Effective mass along ∇y from the ground state's density, in an orthorhombic lattice with space group Pbam

In the infinite continuum, H = −∇² + (∇²√ρ)/√ρ has ground state √ρ, where

ρ = 1 − 0.3 C₁ − 0.2 C₂ + 0.25 C₃
C₁ = cos z
C₂ = cos x cos y cos z
C₃ = sin 2x sin y

The coordinates are the phases of the reciprocal basis vectors, in which ∇² = ∂x² + 1.5∂y² + 0.5∂z². For small k along ∇y the lowest band is φ|k|². Bound φ = m/m*, which is also a mean-field condensate's superfluid fraction at this density.

Bounds are rounded outwards (lower ones down, upper ones up). Percentages come from the printed numbers.

For periodic u, the state √ρ exp(iκ(y + u)) has energy κ²J, where J = ⟨ρ|∇(y + u)|²⟩ is a mean over the cell. The best u is exact to order κ², so φ = min J/1.5. Subdividing the cell proves 0.4 ≤ ρ ≤ 1.6, so φ ≥ 0.4. By Cauchy–Schwarz, any conserved current also gives a lower bound. A uniform one gives φ ≥ 1/⟨1/ρ⟩ ≥ 0.92, and straight streamlines (Leggett) the mean of each line's harmonic mean, φ ≥ 0.97. At fixed y, ρ averages to 1, so no u(y) improves on φ ≤ 1.

Any u has a residual r = ∇·ρ∇(y + u), and correcting it would lower J by exactly ⟨r (−∇·ρ∇)⁻¹ r⟩. Replacing ρ there by its extremes puts the minimum between J − R/0.4 and J − R/1.6, where R = ⟨r (−∇²)⁻¹ r⟩. These 14 waves are needed, with −∇²f = tf:

wave | t | mean square
f₁ = cos x sin y cos z | 3 | 1/8
f₂ = sin 2x cos y | 5.5 | 1/4
f₃ = sin x cos z | 1.5 | 1/4
f₄ = cos x sin y | 2.5 | 1/4
f₅ = cos x sin y cos 2z | 4.5 | 1/8
f₆ = sin 2x cos y cos z | 6 | 1/8
f₇ = sin 2y | 6 | 1/2
f₈ = sin x cos 2y cos z | 7.5 | 1/8
f₉ = sin 2y cos 2z | 8 | 1/4
f₁₀ = sin 3x cos z | 9.5 | 1/4
f₁₁ = cos 2x sin 2y | 10 | 1/4
f₁₂ = cos 2x sin 2y cos 2z | 12 | 1/8
f₁₃ = sin 3x cos 2y cos z | 15.5 | 1/8
f₁₄ = cos 4x sin 2y | 22 | 1/4

∇y·∇C₁ = 0, ∇y·∇C₂ = −1.5 f₁ and ∇y·∇C₃ = 1.5 f₂. So u = 0 has r = 0.3 f₁ + 0.375 f₂ and R = 0.3²×(1/8)/3 + 0.375²×(1/4)/5.5 ≈ 0.010142, giving 0.9830 ≤ φ ≤ 0.9958. Next vary u in f₁ and f₂.

−∇·(C₁∇f₁) = (5/4) f₄ + (7/4) f₅
−∇·(C₂∇f₁) = (3/8) f₇ + (1/2) f₉ + (5/8) f₁₁ + (3/4) f₁₂
−∇·(C₃∇f₁) = −(1/8) f₃ − (5/8) f₈ + (7/8) f₁₀ − (13/8) f₁₃
−∇·(C₁∇f₂) = (11/2) f₆
−∇·(C₂∇f₂) = (1/2) f₃ + (5/4) f₈ + (3/2) f₁₀ + (9/4) f₁₃
−∇·(C₃∇f₂) = (3/4) f₇ − (11/4) f₁₄

With coefficients c₁ and c₂, J = 1.5 − 0.075 c₁ − 0.1875 c₂ + 0.375 c₁² + 1.375 c₂². Near its minimum, u = 0.1 f₁ + 0.07 f₂ has J ≈ 1.489863 and
r = −0.01 f₂ + 0.010125 f₃ + 0.0375 f₄ + 0.0525 f₅ + 0.1155 f₆ − 0.005625 f₇ + 0.033125 f₈ + 0.01 f₉ − 0.000875 f₁₀ + 0.0125 f₁₁ + 0.015 f₁₂ + 0.072125 f₁₃ + 0.048125 f₁₄.
Then R ≈ 0.000615 (its largest parts being 45% from f₆, 23% from f₄ and 12% from f₅), so 0.99221 ≤ φ ≤ 0.99299. The best u has the symmetry of ∇y·∇ρ, and all such waves up to a cutoff give:

symmetrized waves in u | J/1.5 ≤ | φ ≥ | φ ≤ | width/(1 − φ) | time
8 with t ≤ 5.5 | 0.99308 | 0.99245 | 0.99292 | 6.5% | 0.6 ms
19 with t ≤ 9 | 0.99286 | 0.99271 | 0.99283 | 1.7% | 5 ms
42 with t ≤ 15 | 0.99286 | 0.99271 | 0.99282 | 1.5% | 0.8 ms
96 with t ≤ 27 | 0.9927881 | 0.9927857 | 0.9927875 | 0.025% | 1 ms
213 with t ≤ 48.5 | 0.99278698 | 0.99278664 | 0.99278690 | 0.0036% | 8 ms
469 with t ≤ 81.5 | 0.99278681 | 0.99278679 | 0.99278681 | 0.00028% | 24 ms

So 1.00726559 ≤ m*/m ≤ 1.00726562. Second order in ρ − 1 gives 1 − 0.010142/1.5, which is provably too high, by about 6.3% of 1 − φ. Along ∇x, φ lies in [0.98614, 0.98615], so that direction is heavier. Along ∇z, φ lies in [0.95282, 0.95283], so that direction is heavier.

Changing the modulation gives:

ρ | second order | certified φ
1 − 0.15 C₁ − 0.1 C₂ + 0.125 C₃ | 0.99831 | [0.99828, 0.99829]
1 − 0.2 C₂ + 0.25 C₃ | 0.99324 | [0.99316, 0.99317]
1 − 0.3 C₁ + 0.25 C₃ | 0.99574 | [0.99551, 0.99552]
1 − 0.3 C₁ − 0.2 C₂ | 0.99750 | [0.99733, 0.99734]